Certifying the spin gap of a 12-site piece of the square lattice in the attractive Hubbard model

The sites, with one orbital each, lie on a square grid:

 1   2
 3   4   5   6
     7   8   9  10
            11  12

The 15 nearest-neighbour bonds are 1–2, 3–4–5–6, 7–8–9–10, 11–12, 1–3, 2–4, 4–7, 5–8, 6–9, 9–11 and 10–12. The Hamiltonian is H = −Σ tᵢⱼhᵢⱼ + U Σ nᵢ↑nᵢ↓, where hᵢⱼ = Σσ (c†ᵢσ cⱼσ + h.c.) hops along a bond. The hopping tᵢⱼ is 0.5 on the diagonals 1–4, 2–3, 2–5, 3–7, 4–8, 5–7, 5–9, 6–8, 6–10, 8–11, 9–12 and 10–11, and 1 on the other bonds, with U = −4.

For 12 electrons in this finite lattice model, E(S) is the lowest energy with total spin S. Which spin lies lowest, and by how much?

Bounds are rounded outwards (lower ones down, upper ones up). Gaps and percentages come from the rounded numbers.

The one-electron levels are −3.7605, −2.7574, −1.4795, −0.5588, 0.2189, 0.2196, 0.8510, 1, 1.3379, 1.4762, 1.6826 and 1.7701, so 12 free electrons close a shell below a gap of 0.6314. Site by site, the frontier orbitals are (0.03, 0.43, −0.44, −0.003, 0.19, −0.30, −0.30, 0.19, −0.003, −0.44, 0.43, 0.03) at 0.2196 and (0.22, 0.32, −0.44, −0.14, −0.27, −0.26, 0.26, 0.27, 0.14, 0.44, −0.32, −0.22) at 0.8510. Lieb's theorem for attraction gives a singlet ground state, but not the size of the gap. The table has the first four of the seven possible spins.

S | multiplets | free electrons | E(S) ≤ (Lanczos vector)
0 | 226,512 | −16.24 | −32.101
1 | 382,239 | −15.60 | −30.218
2 | 196,625 | −14.82 | −27.370
3 | 44,044 | −12.93 | −22.991

The trial states suggest Δ = E(1) − E(0) ≈ 1.883, but a positive lower bound on Δ needs a lower bound on E(1) above −32.101. We minimize ⟨H⟩ over moments for which ⟨A†B⟩ is a positive semidefinite matrix, and verify the dual solution in interval arithmetic. The sector enters as ⟨A†Z⟩ = 0 for Z = Σnᵢ − 12 and the total Sᶻ − S and S⁺, which annihilate a multiplet's top state. Moments are averaged over the symmetry (1↔12, 2↔11, 3↔10, 4↔9, 5↔8, 6↔7). Rung 0 draws A and B from 1, cᵢσ, nᵢ, nᵢ↑nᵢ↓, cᵢ↑cᵢ↓ and the spins Sᵢ, and each later rung adds a family, all together with adjoints, spin-rotated images and i ↔ j.

rung | added | moments | seconds | E(0) ≥ | E(1) ≥ | Δ ≥ | Δ ≤
0 | – | 258 and 468 | 0.3 | −40.236 | −35.605 | −3.504 | 10.018
1 | nᵢ↓cᵢ↑ on the 12 sites | 360 and 672 | 0.5 | −33.601 | −31.907 | 0.194 | 3.383
2 | c†ⱼ↓cᵢ↑cᵢ↓ on the 15 nearest-neighbour bonds | 851 and 1654 | 5.6 | −33.449 | −31.745 | 0.356 | 3.231
3 | nᵢcⱼ↑ on the 15 nearest-neighbour bonds | 1685 and 3296 | 17 | −32.816 | −31.225 | 0.876 | 2.598

Rung 1 is the first to prove Δ > 0, and the last bracket is 91% as wide as the expected gap. For the other spins, rung 0 without the condition on S⁺ gives E(S) ≥ −30.824 for all S ≥ 2. So the ground state is a singlet, and these bounds put every other spin at least 0.876 higher. The differences of each rung's two lower bounds, 1.694, 1.704 and 1.591 from rung 1 on, are only estimates. At rung 2, a rotation-invariant mixture with only ⟨S²⟩ ≥ 2 has 851 moments and gives E(1) ≥ −33.449, a loss of 1.704. Keeping Sᶻ = 1 but dropping the condition on S⁺ gives −31.745, with no loss at these digits.

Some uncertified moments at rung 3, beside the symmetry-averaged trial states', are:

moment | S = 0, optimum | S = 0, trial | S = 1, optimum | S = 1, trial
⟨Sᶻ₁⟩ | 0.000 | 0.000 | 0.081 | 0.071
⟨Sᶻ₂⟩ | 0.000 | 0.000 | 0.083 | 0.070
⟨Sᶻ₃⟩ | 0.000 | 0.000 | 0.085 | 0.087
⟨Sᶻ₄⟩ | 0.000 | 0.000 | 0.078 | 0.081
⟨Sᶻ₅⟩ | 0.000 | 0.000 | 0.091 | 0.110
⟨Sᶻ₆⟩ | 0.000 | 0.000 | 0.083 | 0.081
⟨h₁₂⟩ | 0.811 | 0.727 | 0.900 | 0.970
⟨h₁₃⟩ | 0.923 | 0.969 | 0.929 | 0.842
⟨h₂₄⟩ | 0.765 | 0.779 | 0.776 | 0.659
⟨h₃₄⟩ | 0.605 | 0.530 | 0.715 | 0.707
⟨h₄₅⟩ | 0.709 | 0.630 | 0.754 | 0.757
⟨h₄₇⟩ | 0.817 | 0.822 | 0.795 | 0.793
⟨h₅₆⟩ | 0.816 | 0.835 | 0.822 | 0.927
⟨h₅₈⟩ | 0.651 | 0.690 | 0.658 | 0.597
electrons per orbital at 0.2189 | 1.270 | 1.142 | 1.299 | 1.076
electrons per orbital at 0.2196 | 1.456 | 1.470 | 1.453 | 1.632
electrons per orbital at 0.8510 | 0.619 | 0.718 | 0.617 | 0.866
electrons per orbital at 1.0000 | 0.366 | 0.374 | 0.397 | 0.237

For other values of U the first rungs give these lower bounds on Δ.

U | E(0) ≤ | E(1) ≤ | difference | rung 1 | rung 2
−8 | −52.942 | −48.110 | 4.832 | 2.385 | 2.717
−2 | −23.241 | −22.302 | 0.939 | 0.035 | 0.108
1 | −13.417 | −12.923 | 0.494 | 0.062 | 0.084
2 | −11.014 | −10.667 | 0.347 | −0.622 | −0.586
4 | −7.527 | −7.421 | 0.106 | −1.649 | −1.598
8 | −4.531 | −4.393 | 0.138 | −1.779 | −1.734
16 | −2.446 | −2.364 | 0.082 | −1.263 | −1.239